Combining N-representability conditions on a budget: 8 electrons in 7 orbitals of the triplet [CH]=C([O])C=C

The triplet C₄H₄O (SMILES [CH]=C([O])C=C, with its heavy atoms numbered from the left). It lies in the xy plane. Bond lengths in Å: C2–O 1.24. We keep 8 electrons in 7 localized ROHF/6-31G* orbitals of the triplet, and freeze the other 28. Filled in the mean field: 1 = σ(C2–O), 2 = πz(C2–O), 3 = p(O). Half filled: 4 = sp(C1), 5 = pz(C1). Empty: 6 = πz*(C2–O), 7 = σ*(C2–O).

H = Σ h_pq E_pq + ½ Σ (pq|rs)(E_pq E_rs − δ_qr E_ps), where E_pq = a_p†a_q + b_p†b_q, and a and b annihilate up and down electrons. Our bounds are for this finite model, defined by these rounded integrals, with h_pq = h_qp, (pq|rs) = (qp|rs) = (rs|pq) and all others zero. Repulsion integrals under 12 were replaced by their mean field. All energies are in millihartree.
h11 = −5066, h22 = −3886, h33 = −4091, h44 = −2438, h55 = −2599, h66 = −3076, h77 = −3364, h13 = 36, h14 = −157, h17 = 483, h25 = 334, h26 = 351, h34 = 176, h47 = 180, h56 = −379
(11|11) = 898, (11|22) = 622, (11|33) = 659, (11|44) = 271, (11|55) = 314, (11|66) = 535, (11|77) = 764, (22|22) = 565, (22|33) = 569, (22|44) = 251, (22|55) = 300, (22|66) = 474, (22|77) = 570, (33|33) = 734, (33|44) = 238, (33|55) = 280, (33|66) = 436, (33|77) = 592, (44|44) = 609, (44|55) = 478, (44|66) = 314, (44|77) = 280, (55|55) = 499, (55|66) = 348, (55|77) = 317, (66|66) = 518, (66|77) = 536, (77|77) = 714
(12|12) = 74, (13|13) = 70, (16|16) = 23, (17|17) = 175, (23|23) = 26, (25|25) = 45, (26|26) = 120, (27|27) = 32, (34|34) = 16, (37|37) = 31, (45|45) = 36, (56|56) = 58, (67|67) = 40
(11|14) = 53, (11|17) = −85, (11|25) = −81, (11|26) = −40, (11|34) = −47, (11|47) = −41, (11|56) = 87, (22|14) = 31, (22|17) = −75, (22|25) = −79, (22|26) = −69, (22|34) = −42, (22|47) = −30, (22|56) = 80, (33|14) = 39, (33|17) = −150, (33|25) = −102, (33|26) = −125, (33|34) = −69, (33|47) = −37, (33|56) = 85, (44|13) = −18, (44|14) = −23, (44|17) = 20, (44|25) = 50, (44|26) = 15, (44|34) = 43, (44|47) = 36, (44|56) = −85, (55|13) = −16, (55|14) = −13, (55|25) = 44, (55|34) = 24, (55|47) = 17, (55|56) = −73, (66|14) = 13, (66|17) = 25, (66|25) = −16, (66|26) = 39, (66|34) = −14, (66|47) = −13, (66|56) = 49, (77|14) = 39, (77|17) = −46, (77|25) = −61, (77|26) = −14, (77|34) = −38, (77|47) = −33, (77|56) = 80
(12|15) = −17, (12|57) = 14, (12|67) = 45, (13|37) = −33, (14|17) = −20, (14|25) = −14, (14|26) = −12, (14|56) = 13, (16|27) = 26, (17|25) = 53, (17|26) = 111, (17|34) = 28, (17|47) = 18, (17|56) = −22, (23|36) = −14, (25|26) = 55, (25|34) = 21, (25|47) = 12, (25|56) = −35, (26|34) = 23, (26|56) = −14, (34|56) = −21, (45|46) = −15, (47|56) = −17

What is the best lower bound on the energy E of the lowest triplet that we can find, if the conditions that we add to P, Q and G may cost 1500 in all? The variational 2-RDM (two-electron reduced density matrix) lower bound, or bootstrap, is a semidefinite program. Its unknowns are the one- and two-body moments (expectation values), and it minimizes ⟨H⟩ under conditions that the true state meets. The moments that it finds, the minimizer, need not be those of any state. They can be taken real, and averaged over spin rotations and the changes of orbitals' signs that leave H unchanged. For an open shell, averaging over rotations makes the program smaller but the bound weaker. We start with the sum rules ⟨N⟩ = 8, ⟨E_pq N⟩ = 8⟨E_pq⟩ and ⟨S²⟩ = 2, and with ⟨O†O⟩ ≥ 0 for every O that removes two electrons (the P condition), adds two (Q) or moves one (G).

For orbital 1, say, α1 = a1†a1, β1 = b1†b1, α1′ = 1 − α1, n1 = E11, m1 = 2 − n1, q1 = n1 − 1, S1 is its spin, and z1, s1 and d1 project on zero, single and double occupation. A configuration lists the number of electrons in each orbital. The upper bound comes from a truncated configuration-interaction (CI) trial state, here multireference CISD (up to two electrons moved from 2221100 or 2021120), at −18233.612. Its main configurations, with their weights rounded down, are 2221100 94.8%, 2021120 1.3%, 2121110 1.1%, 1121111 0.65%, 2021210 0.40%, 2121200 0.39%. We build several such states with the help of full CI, which is affordable here, and pick one with a small error. Full CI also guides the search, by showing how much is left to gain. Numbers are computed in floating point unless they are called proved. Proved bounds are rounded outwards. Unproved energies and gains can be off by 1 in their last digit, as we round them so that they add up. Working uses the printed numbers, an expectation value given without working uses the unrounded moments, and a 0 may be a small number rounded.

P, Q and G give −18246.126, which leaves a gap of 12.514. We show a few of the moments, rounded, in units of 10⁻⁴. We mostly pick ones that differ a lot from the trial state's, or that a test below depends on.
moment | meaning | trial state | minimizer
d6 | πz*(C2–O) doubly occupied | 141 | 282
d7 | σ*(C2–O) doubly occupied | 33 | 58
z2 | πz(C2–O) empty | 182 | 251
m2n6 | holes in πz(C2–O) times electrons in πz*(C2–O) | 834 | 1157
S2·S4 | spin correlation of πz(C2–O) and sp(C1) | 44 | 137
S5·S6 | spin correlation of pz(C1) and πz*(C2–O) | −98 | −205
E61E72 | electrons from σ(C2–O) to πz*(C2–O) and from πz(C2–O) to σ*(C2–O) | 206 | −87
Against the trial state, the minimizer changes the terms of H that move no electrons by +18.48. Among the others, it saves most on moving two electrons from σ(C2–O) and πz(C2–O) to πz*(C2–O) and σ*(C2–O) (−4.99), then an electron from πz(C2–O) to πz*(C2–O) (−4.71), then an electron from pz(C1) to πz*(C2–O) (−4.20).

Erdahl's T1 condition is ⟨O†O + OO†⟩ ≥ 0 for any sum O of products of three annihilators. The three-body terms cancel. T2 is like T1, but for products of a creator followed by two annihilators. The negative eigenvalues of the whole T1 matrix, over spin orbitals, add up to −2125 in those units, with most weight on products of the orbitals 256 (15%), 246 (11%), 456 (6%) and 127 (5%). Those of T2 add up to −9100, led by 6†56 (6%), 6†26 (5%), 5†26 (3%) and 6†46 (3%).

To find the numbered tests, we scan thousands of simple inequalities at the minimizer, and pick a few that it breaks, favouring short ones with a large estimated gain.

(1) X = α5 + α6 − α2′ takes integer values, so X(X − 1) ≥ 0.
⟨½X(X − 1)⟩ = ⟨α2′ − α2′α5 − α2′α6 + α5α6⟩ = 381 − 230 − 301 + 101 = −49, which is impossible. The trial state gives 5.7.

(2) The spin of sp(C1) can couple to πz(C2–O) only while that holds one electron, and S2·S4 is −¾ in a singlet and ¼ in a triplet. So S2·S4 ≤ ¼ s2.
⟨¼ s2 − S2·S4⟩ = ¼(260) − 137 = −72, which is impossible. The trial state gives 20.4.

(3) X = α5 + α6 + α7 − β6 − β7 takes integer values, so X(X − 1) ≥ 0.
⟨½X(X − 1)⟩ = ⟨β6 + β7 + α5α6 − α5β6 + α5α7 − α5β7 − α6β6 + α6α7 − β6α7 − α6β7 + β6β7 − α7β7⟩ = 358 + 93 + 101 − 238 + 55 − 53 − 282 + 37 − 66 − 66 + 37 − 58 = −82, which is impossible. The trial state gives 77.

(4) The spin of σ*(C2–O) can't pair fully with σ(C2–O) and πz*(C2–O) at once. They have spin j ≤ 1, and its product with a spin ½ is at least −(j + 1)/2. So S7·(S1 + S6) ≥ −s7.
⟨s7 + S1·S7 + S6·S7⟩ = 69 + (−55) + (−43) = −29, which is impossible. The trial state gives 9.9.

Braces limit O to some orbitals. Three sets in braces give the orbitals for each of O's three factors. Doublet or quartet limits O to that spin.
A condition's cost is its number of Lagrange multipliers: one for an equation or inequality, and r(r + 1)/2 for each spin block with r rows, which makes 3724 for P, Q and G. Its least eigenvalue is that of its matrix at the current minimizer, in the moments' units, with a row for each distinct product of operators. Its gain is the rise in the bound when we add it and solve again.
These are the candidates, each tried on its own. Some come from the tests. The others are of types drawn at random, with any orbitals picked from many choices for a large estimated gain, at this minimizer or at the one with another candidate added.
condition | cost | least eigenvalue | gain
(a) (1) for every choice of orbitals | 35 | – | 0.460
(b) (3) for every choice of orbitals | 105 | – | 0.235
(c) quartet T2 on {1,2,6,7} | 300 | −19 | 0.822
(d) quartet T2 on {2,5,6,7} | 300 | −115 | 1.056
(e) T1 on {1,2,6}{2,5,6}{5,6,7} | 520 | −66 | 1.840
(f) quartet T1 | 630 | −51 | 1.328
(g) T1 on {1,2,5,6,7} | 875 | −67 | 2.237
(h) T1 on {1,7}{1,5,6}{2,4,5,6,7} | 925 | −43 | 1.780

Do the gains add? We try some pairs.
conditions | cost | sum of their gains | gain together
(a) and (f) | 665 | 1.788 | 1.328
(a) and (g) | 910 | 2.697 | 2.274
(b) and (d) | 405 | 1.291 | 1.129
(b) and (f) | 735 | 1.563 | 1.328
(b) and (g) | 980 | 2.472 | 2.274
(c) and (d) | 600 | 1.878 | 1.779
(c) and (f) | 930 | 2.150 | 1.788
(d) and (e) | 820 | 2.896 | 1.978
(d) and (g) | 1175 | 3.293 | 2.384
(d) and (h) | 1225 | 2.836 | 2.440
(e) and (g) | 1395 | 4.077 | 2.237
(f) and (h) | 1555 | 3.108 | 2.542
Of these pairs, (e) and (g) overlap most, by 1.840. No pair gains much more than its parts.

These are all the combinations that fit the budget and leave no room for another candidate.
conditions | cost | sum of their gains | gain together
(a), (b), (c), (d) and (e) | 1260 | 4.413 | 2.611
(a), (b), (c), (d) and (f) | 1370 | 3.901 | 2.407
(a), (b), (c) and (g) | 1315 | 3.754 | 2.706
(a), (b), (c) and (h) | 1365 | 3.297 | 2.426
(a), (b), (d) and (g) | 1315 | 3.988 | 2.457
(a), (b), (d) and (h) | 1365 | 3.531 | 2.519
(a), (b), (e) and (f) | 1290 | 3.863 | 2.738
(a), (c), (e) and (f) | 1485 | 4.450 | 3.028
(a), (d), (e) and (f) | 1485 | 4.684 | 2.879
(a), (e) and (g) | 1430 | 4.537 | 2.274
(a), (e) and (h) | 1480 | 4.080 | 2.614
(b), (e) and (g) | 1500 | 4.312 | 2.274
(c), (d) and (g) | 1475 | 4.115 | 2.787
We keep (a), (c), (e) and (f). Adding up the separate gains would have chosen (a), (d), (e) and (f), and lost 0.149.

The gap is now 9.486. What is still wrong with the minimizer?
moment | meaning | trial state | minimizer
m3 | holes in p(O) | 67 | 215
S3·S4 | spin correlation of p(O) and sp(C1) | 0 | −66
S4·S6 | spin correlation of sp(C1) and πz*(C2–O) | −1 | 42
E62 | an electron from πz(C2–O) to πz*(C2–O) | 529 | 413
E65q4 | an electron from pz(C1) to πz*(C2–O), times excess electrons in sp(C1) | 35 | 94
Against the trial state, the minimizer changes the terms of H that move no electrons by +15.27. Among the others, it saves most on moving an electron from πz(C2–O) to πz*(C2–O) (−3.11), then two electrons from σ(C2–O) and πz(C2–O) to πz*(C2–O) and σ*(C2–O) (−3.04), then an electron from pz(C1) to πz*(C2–O) (−2.98).

The negative eigenvalues of T1 add up to −1082, led by 246 (15%), 446 (8%), 456 (6%) and 445 (5%). Those of T2 add up to −5456, led by 5†26 (4%), 2†25 (3%), 6†56 (3%) and 6†46 (2%).

(5) Let T = S3 + S4, the spin of p(O) and sp(C1), and R = S − T. They must couple to spin 1, so T·S = ½(S² + T² − R²) is 0 if T² = 0, and otherwise has these ranges: T² = ¾, −½ to 1; T² = 2, −1 to 2. So 4 T² − 3 T·S ≥ 0.
⟨T²⟩ = ⟨¾ s3 + ¾ s4 + 2 S3·S4⟩ = ¾(182) + ¾(9897) + 2(−66) ≈ 7427
⟨T·R⟩ = ⟨S1·S3 + S2·S3 + S3·S5 + S3·S6 + S3·S7 + S1·S4 + S2·S4 + S4·S5 + S4·S6 + S4·S7⟩ = 1 + 10 + 4 + (−1) + 9 + 15 + 84 + 2432 + 42 + (−22) = 2574
With T·S = T² + T·R, ⟨4 T² − 3 T·S⟩ = ⟨T² − 3 T·R⟩ = 7427 − 3(2574) = −295, which is impossible. The trial state gives 6.8.

(6) This tests the amplitude for moving an electron from pz(C1) to πz*(C2–O) with the T1 operators u = a4b4a5, v = a4b4a6 and w = a5b5a6, writing (u,v) for ⟨u†v + vu†⟩.
(u,u) = ⟨α4β4α5 + α4′β4′α5′⟩ = ⟨1 − α4 − β4 − α5 + α4β4 + α4α5 + β4α5⟩ = 10000 − 5040 − 5040 − 5058 + 92 + 3354 + 1733 = 41
(v,v) = ⟨α4β4α6 + α4′β4′α6′⟩ = ⟨1 − α4 − β4 − α6 + α4β4 + α4α6 + β4α6⟩ = 10000 − 5040 − 5040 − 348 + 92 + 190 + 162 = 16
(w,w) = ⟨α5β5α6 + α5′β5′α6′⟩ = ⟨1 − α5 − β5 − α6 + α5β5 + α5α6 + β5α6⟩ = 10000 − 5058 − 5058 − 348 + 144 + 133 + 223 = 36
(u,v) = ⟨−a6†a5 + a6†a5α4 + a6†a5β4⟩ = −258 + 166 + 138 = 46
(u,w) = ⟨−a6†b5†b4a4⟩ = −38
(v,w) = ⟨a5†b5†b4a4⟩ = −7
For O = 2u − 2v + w, (O,O) = 4(41) + 4(16) + 36 − 8(46) + 4(−38) − 4(−7) = −228, which is impossible. The trial state gives 85.

T2′ extends T2 by letting each of its two squares add its own single annihilators, on any of the same orbitals, to O.
Leaving out each addition in turn would lose 0.000, 0.290, 1.240 and 0.544. So (1) for every choice of orbitals could now be dropped. For comparison, P, Q and G would leave 6.123 with all of T1 at a cost of 6958, or 1.117 with all of T2′ at a cost of 74781.

For the member of the multiplet with Sz = S, which S₊ annihilates, instead of the average over rotations, P, Q and G alone would cost 10675 and leave an energy gap of 3.893.

For the conditions that we kept, the Lagrange multipliers write H as a constant plus terms with nonnegative expectation values (a sum-of-squares certificate, too long to print). Rounding them and the trial state, checking in exact arithmetic and rounding the result outwards proves −18243.098 ≤ E ≤ −18233.612.
Evaluating the certificate in the trial state shows where the remaining gap is, rounded so as to add up: 0.474 in P, 1.756 in Q, 5.744 in G, 0.293 in quartet T2 on {1,2,6,7}, 0.711 in T1 on {1,2,6}{2,5,6}{5,6,7} and 0.508 in quartet T1. The other condition has under 0.001. Full CI gives −18234.123, so 0.511 of the gap is the trial state's own error.